Relaxation of a shock in a biased exclusion process with up to 3 particles a site

A particle hops from a site with a to a neighbour with b at rate u(a)v(b) times 4/5 to the right and 1/5 to the left, where u(1…3) = 1, 2, 3 and v(0…2) = 3, 2, 2. Detailed balance makes minus the generator similar to a symmetric H = Σhᵢ on the infinite chain. Bound Δ, the infimum of its positive spectrum over finite changes to the empty chain, the full chain and the kink that is empty on the left and full on the right.

All bounds are rounded outwards (lower ones down, upper ones up). The percentage width comes from the printed bounds, as does the percentage after “more than”, which is rounded up.

By occupations, minus the generator has these nonzero blocks on one bond:
01 10: [[3,−3], [−12,12]]/5, eigenvalues 0, 3
02 11 20: [[6,−6,0], [−8,10,−2], [0,−24,24]]/5, characteristic polynomial x(25x² − 200x + 348), eigenvalues 0, (20 − 2√13)/5, (20 + 2√13)/5
03 12 21 30: [[9,−9,0,0], [−8,12,−4,0], [0,−16,18,−2], [0,0,−36,36]]/5, characteristic polynomial x(25x³ − 375x² + 1682x − 2232), eigenvalues 0, 2.43, 4.62, 7.95
13 22 31: [[6,−6,0], [−16,20,−4], [0,−24,24]]/5, characteristic polynomial x(25x² − 250x + 552), eigenvalues 0, (25 − √73)/5, (25 + √73)/5
23 32: [[6,−6], [−24,24]]/5, eigenvalues 0, 6
The largest eigenvalue of any block is at most 8. The slowest blocks on two bonds are
001 010 100: [[3,−3,0], [−12,15,−3], [0,−12,12]]/5, eigenvalues 0, 9/5, 21/5
002 011 020 101 110 200: [[6,−6,0,0,0,0], [−8,13,−2,−3,0,0], [0,−24,30,0,−6,0], [0,−12,0,15,−3,0], [0,0,−8,−12,22,−2], [0,0,0,0,−24,24]]/5, eigenvalues 0, 1.65, 3.31, 3.98, 5.54, …
3 particles: eigenvalues 0, 1.49, 3.22, 3.79, 4.47, …
4 particles: eigenvalues 0, 1.81, 3.36, 3.94, 5.19, …
5 particles: eigenvalues 0, 2.06, 3.32, 4.67, 5.01, …
6 particles: eigenvalues 0, 1.98, 3.42, 4.62, 6.14, …
133 223 232 313 322 331: [[6,−6,0,0,0,0], [−16,26,−6,−4,0,0], [0,−24,30,0,−6,0], [0,−24,0,30,−6,0], [0,0,−24,−16,44,−4], [0,0,0,0,−24,24]]/5, characteristic polynomial x(5x − 12)(x − 6)(5x − 38)(5x² − 80x + 252), eigenvalues 0, 12/5, (40 − 2√85)/5, 6, 38/5, …

Upper bounds. A lone particle or hole has the band w(1 − (4/5)cos k), with w = 3 or 6, so Δ ≤ 3/5. A kink's sector has exactly one zero mode, so by min–max the second level of any truncation is at least Δ. The configurations …0033…, …001233…, …0010233…, …002133…, …0013233… give [[9,−9,0,0,0], [−8,21,−3,−4,−6], [0,−12,27,0,0], [0,−16,0,30,0], [0,−24,0,0,39]]/5, whose lowest level is about 0.478 and whose second is at most 3.28. A droplet, a few particles in the empty chain or holes in the full one, has no zero mode, so its first level counts. It is taken up to translation, at k = 0. Keeping more and more configurations:
sector of | configurations kept | Δ ≤ | seconds, including any abandoned larger truncations
…0033… | 5, 22, 198 | 3.28, 1.83, 0.943 | 0.6
…00133… | 7, 27, 232 | 3.45, 1.88, 0.946 | 0.8
…00233… | 7, 27, 232 | 3.07, 1.86, 0.955 | 0.6
…00200… | 3, 5, 9, 15, 31 | 1.81, 1.38, 1.23, 1.20, 1.19 | 0.04
…00300… | 6, 15, 45, 120, 496 | 3.03, 2.13, 1.83, 1.76, 1.75 | 0.9
…003100… | 10, 31, 122, 441 | 4.25, 3.00, 2.46, 2.32 | 1
…33133… | 3, 5, 9, 15, 31 | 2.77, 2.32, 2.18, 2.17, 2.17 | 0.04
…33033… | 6, 15, 45, 120, 496 | 4.02, 3.18, 2.95, 2.93, 2.93 | 0.8
…330233… | 10, 31, 122, 441 | 5.07, 3.94, 3.56, 3.52 | 1

Lower bounds. Let εₘ be the least nonzero level of m consecutive terms with open ends. Terms more than 1 apart commute, so their products are ≥ 0, and ‖h‖ ≤ 8. Squaring the block and adding its translates, as Knabe did, then gives Δ ≥ (mεₘ − 8)/(m − 1), which no length below makes positive. More flexibly, a semidefinite program makes Σᵢⱼhᵢhⱼ/(m − |i − j|) − γΣhᵢ/m + Y⊗1 − 1⊗Y ≥ 0 on the block, where Y acts on the excited states of m − 1 terms, within each class of strings that they connect. Over all translates Y cancels and only distant products are missing, so H² ≥ γH and Δ ≥ γ.
m | largest matrix | εₘ ≥ | particles in it | unknowns in Y | γ | seconds
2 | 12 | 1.494 | 3 | 14 | 0.599999 | 0.05
3 | 44 | 1.132 | 3 | – | not run | 0.02
4 | 155 | 0.9554 | 3 | – | not run | 0.09
5 | 580 | 0.8548 | 3 | – | not run | 1

What mattered at m = 2. Each version of that inequality is limited by a worst block state (uncertified), whose products at distance 0, 1, … add up to about the best γ, in units of its energy.
version | % of its energy in the leading parts of h, by particles n on the bond | products by distance | γ
Y = 0 | n = 3: 46, n = 2: 28, n = 1: 26 | 2.624, −2.249 | 0.374
full | n = 1: 100 | 3.000, −2.400 | 0.599999

So 0.599999 ≤ Δ ≤ 3/5, a width of under 0.001% of the upper bound. No kink or droplet has a positive level more than 0.00017% below the lower of the lone particle's and hole's bands.